A sum of squares for two coupled anharmonic coordinates

(a) A particle in two dimensions has H = −∇² + V with V = 2x⁴ + x²y²/2 + 4y⁴ + x²/2 (ħ²/2m = 1). E₀ is its lowest energy. Enclose E₀ between a sum of squares and a Gaussian.
(b) As in (a), with V = 2x⁴ + x²y²/2 + 4y⁴ + 2x².
(c) As in (a), with V = 2x⁴ + x²y²/2 + 4y⁴ + 9x².

Bounds are rounded outwards (lower ones down, upper ones up). Gaps and percentages come from the rounded numbers as printed.

(a) For any real vector field W, H = ΣAᵢ†Aᵢ + U with Aᵢ = ∂ᵢ + Wᵢ and U = V + div W − |W|². So E₀ ≥ min U.

W = (3x/2, 3y/2) has div W = 3 and |W|² = 9x²/4 + 9y²/4, so
  U = 2x⁴ + x²y²/2 + 4y⁴ − 7x²/4 − 9y²/4 + 3
    = 2(x² − 7/16)² + 4(y² − 9/32)² + x²y²/2 + 589/256
and E₀ ≥ 589/256 > 2.30.

Upper bound. Let ψ² be Gaussian with variances (α, β) and mean 0, so that its kinetic energy is 1/(4α) + 1/(4β). Here ⟨V⟩ = 6α² + αβ/2 + 12β² + α/2. With α = 1/4 and β = 1/4, E₀ ≤ (1 + 1) + (3/8 + 1/32 + 3/4 + 1/8) = 105/32 < 3.29.

So 2.30 ≤ E₀ ≤ 3.29, a gap of 31% of the zero-point energy. Numerically (uncertified) E₀ ≈ 3.189. On the same scale the lower bound misses it by 28%, and the upper by 3.2%.

(b) W = (5x/3, 5y/3) has div W = 10/3 and |W|² = 25x²/9 + 25y²/9, so
  U = 2x⁴ + x²y²/2 + 4y⁴ − 7x²/9 − 25y²/9 + 10/3
    = 2(x² − 7/36)² + 4(y² − 25/72)² + x²y²/2 + 1199/432
and E₀ ≥ 1199/432 > 2.77.

Upper bound. Here ⟨V⟩ = 6α² + αβ/2 + 12β² + 2α. With α = 1/5 and β = 1/5, E₀ ≤ (5/4 + 5/4) + (6/25 + 1/50 + 12/25 + 2/5) = 91/25 = 3.64.

So 2.77 ≤ E₀ ≤ 3.64, a gap of 24% of the zero-point energy. Numerically (uncertified) E₀ ≈ 3.562. On the same scale the lower bound misses it by 22%, and the upper by 2.2%.

(c) W = (2x, 2y) has div W = 4 and |W|² = 4x² + 4y², so
  U = 2x⁴ + x²y²/2 + 4y⁴ + 5x² − 4y² + 4
    = 2(x² − y²/8)² + (127/32)(y² − 64/127)² + x²y² + 5x² + 380/127
and E₀ ≥ 380/127 > 2.99.

W = (16x/5, 8y/5) has div W = 24/5 and |W|² = 256x²/25 + 64y²/25, so
  U = 2x⁴ + x²y²/2 + 4y⁴ − 31x²/25 − 64y²/25 + 24/5
    = 2(x² − 31/100)² + 4(y² − 8/25)² + x²y²/2 + 20991/5000
and E₀ ≥ 20991/5000 > 4.19.

Upper bound. Here ⟨V⟩ = 6α² + αβ/2 + 12β² + 9α. With α = 3/20 and β = 1/5, E₀ ≤ (5/3 + 5/4) + (27/200 + 3/200 + 12/25 + 27/20) = 1469/300 < 4.90.

So 4.19 ≤ E₀ ≤ 4.90, a gap of 15% of the zero-point energy. Numerically (uncertified) E₀ ≈ 4.850. On the same scale the lower bounds 2.99 and 4.19 miss it by 38% and 14%, and the upper by 1.0%.